A moment hierarchy for spins 1 on a polyhedron of 4 triangles and 10 quadrilaterals

All 14 sites have spin s = 1. H = Σ J Sᵢ·Sⱼ over 26 bonds:
J = 1 on the path 1–2–…–14, 1–4, 1–11, 2–12, 3–13, 5–11, 5–13, 6–11, 6–13, 7–10, 8–13, 9–14, 11–14, 12–14
It has 4,782,969 states and 8 site symmetries. Enclose its ground-state energy E₀.

Bounds are rounded outwards (lower ones down, upper ones up). Gaps and percentages come from the printed bounds.

Luttinger–Tisza. As a matrix, J + diag(μ) ⪰ 0 for μ = 3 on {1,2,3,4,7,8,9,10}, 2 on {5,6,12,14} and 6 on {11,13}. Then H + ½Σ μSᵢ² is a sum of squares, and E₀ ≥ −½Σ μ s(s+1) = −½(8×3×2 + 4×2×2 + 2×6×2) ≥ −44.000. With s² instead, unentangled states have ⟨H⟩ ≥ −22.000.

Or split H into solvable pieces and their symmetry images, and add up the minima. S(A) sums the spins on the sites A:
  0.5 S₁₁·S(1,5,6,10) ≥ −0.5×1×(4 + 1) = −2.5; likewise S₁₁·S(1,10,12,14), S₁₃·S(3,5,6,8) and S₁₃·S(3,8,12,14)
  S₂·S(1,3,12) ≥ −1×(3 + 1) = −4; likewise S₄·S(1,3,5), S₇·S(6,8,10) and S₉·S(8,10,14)
  0.25 S(5,6,11)² ≥ 0; likewise S(5,6,13)², S(11,12,14)² and S(12,13,14)²
Pairs in several pieces get their full J: 2×0.5 = 1 on 1–11, 5–6, 5–11 (and pairs equivalent by symmetry). Subtract the squares' s(s+1) terms, 3×2 = 6. So E₀ ≥ −4×2.5 − 4×4 − 6 = −32. Luttinger–Tisza's optimum would make S₂·S(1,3,12) ≈ −6.0, below its minimum.

From above, couple spins of sizes a and b to c (a ⊗ b → c), step by step. In a coupled state Sᵢ acts as gᵢS(A) (projection theorem), with g = 1 at first. Joining A to B adds the energy K times the product S(A)·S(B), where K = Σ J gᵢgⱼ over the bonds between them:
  Align S(1,3,5) to 3: g = 1/3.
  Align S(8,10,14) to 3: g = 1/3.
  Align S(11,13) to 2: g = 1/2.
  S(8,10,14) with S₉, 3 ⊗ 1 → 2: product (6 − 12 − 2)/2 = −4, K = 3×1×(1/3) = 1, energy −4; g scales by (12 − 4)/6 = 4/3 and −1/3.
  S₆ with S(8,9,10,14), 1 ⊗ 2 → 3: product (12 − 2 − 6)/2 = 2, K = 0, energy 0; g scales by (2 + 2)/12 = 1/3 and 2/3.
  S(1,3,5) with S₄, 3 ⊗ 1 → 2: product (6 − 12 − 2)/2 = −4, K = 3×1×(1/3) = 1, energy −4; g scales by (12 − 4)/6 = 4/3 and −1/3.
  S(6,8,9,10,14) with S₇, 3 ⊗ 1 → 2: product (6 − 12 − 2)/2 = −4, K = 1×(1/3) + 2×1×(8/27) = 25/27, energy −100/27; g scales by (12 − 4)/6 = 4/3 and −1/3.
  S(1,3,4,5) with S₁₂, 2 ⊗ 1 → 3: product (12 − 6 − 2)/2 = 2, K = 0, energy 0; g scales by (6 + 2)/12 = 2/3 and 1/3.
  S(1,3,4,5,12) with S₂, 3 ⊗ 1 → 2: product (6 − 12 − 2)/2 = −4, K = 2×1×(8/27) + 1×(1/3) = 25/27, energy −100/27; g scales by (12 − 4)/6 = 4/3 and −1/3.
  S(1…5,12) with S(6…10,14), 2 ⊗ 2 → 4: product (20 − 6 − 6)/2 = 4, K = 2×1×(32/81)×(4/9) = 256/729, energy 1024/729; g scales by 1/2 and 1/2.
  S(1…10,12,14) with S(11,13), 4 ⊗ 2 → 2: product (6 − 20 − 6)/2 = −10, K = 8×1×(16/81)×(1/2) + 4×1×(2/9)×(1/2) = 100/81, energy −1000/81.
So E₀ ≤ −2×4 − 2×100/27 + 1024/729 − 1000/81 < −26.348, with S = 2.

Matrix-product states of spin 2 keeping 10, 30, 100 and 300 multiplets (5 s) certify E₀ ≤ −27.106, −27.177, −27.179 and −27.179. From below, minimize ⟨H⟩ over moments that obey ⟨O†O⟩ ≥ 0 for O in a growing span of operators, and two commutator conditions that any ground state meets. Quadratics are Sᵢ·Sⱼ, Sᵢ×Sⱼ and the symmetric traceless tensors SᵢᵃSⱼᵇ (also with i = j). Gaps are relative to the best trial energy, −27.179:
  the identity and the 14 spins, which is Luttinger–Tisza with the best μ (22 moments, <0.1 s): E₀ ≥ −44.000, gap 62%
  + quadratics on the 26 bonds (215 moments, 0.2 s): E₀ ≥ −28.206, gap 3.8%
  + quadratics on 65 pairs within distance 2 (601 moments, 0.7 s): E₀ ≥ −27.458, gap 1.0%
  + quadratics on all 91 pairs (683 moments, 1 s): E₀ ≥ −27.351, gap 0.63%
  + ⟨[H, Sᵢ·Sⱼ×Sₖ]⟩ = 0 (683 moments, 1 s): E₀ ≥ −27.337, gap 0.58%
  + ⟨[O†, [H, O]]⟩ ≥ 0 (683 moments, 4 s): E₀ ≥ −27.312, gap 0.49%
  + Sᵢ(Sⱼ·Sₖ) and Sᵢ·Sⱼ×Sₖ on connected sites (3937 moments, 34 s): E₀ ≥ −27.203, gap 0.088%
So −1.9431 ≤ E₀/14 ≤ −1.9413. Entanglement gains at least −22 + 27.179 = 5.179, and the enclosure's width, 0.024, is 0.46% of that.

The quadratics gain 16.649 in reaching −27.351. That bound falls to −28.656 (8% of the gain lost) without Sᵢ·Sⱼ, falls to −33.545 (37% of the gain lost) without Sᵢ×Sⱼ and falls to −27.354 (under 1% of the gain lost) without the tensors.

Uncertified mean ⟨Sᵢ·Sⱼ⟩ in the last relaxation (trial state in brackets), for 46 of the 91 pairs:
  distance 1: −1.262 (−1.262) on 8 pairs like 1–2, −1.096 (−1.095) on 4 pairs like 1–11, −1.371 (−1.370) on 4 pairs like 2–12, 0.790 (0.802) on 2 pairs like 5–6, −1.102 (−1.104) on 8 pairs like 5–11
  distance 2: 0.975 (0.975) on 2 pairs like 1–3, 0.953 (0.954) on 8 pairs like 1–5
  distance 3: −0.714 (−0.718) on 8 pairs like 1–7
  distance 4: 0.765 (0.767) on 2 pairs like 1–8
The pieces' gap of 18% arises as the trial state's unrounded correlations give 0.5 S₁₁·S(1,5,6,10) ≈ −2.20 against −2.5, S₂·S(1,3,12) ≈ −3.89 against −4 and 0.25 S(5,6,11)² ≈ 0.80 against 0.

With ⟨H⟩ at most the trial energy, quadratics and commutators certify that in any ground state ⟨Sᵢ·Sⱼ⟩, averaged over the 2 pairs like 5–6, is in [0.068, 0.873], out of [−2, 1]. Likewise 3.3 ≤ S(S+1) ≤ 6.8, so the total spin is 2.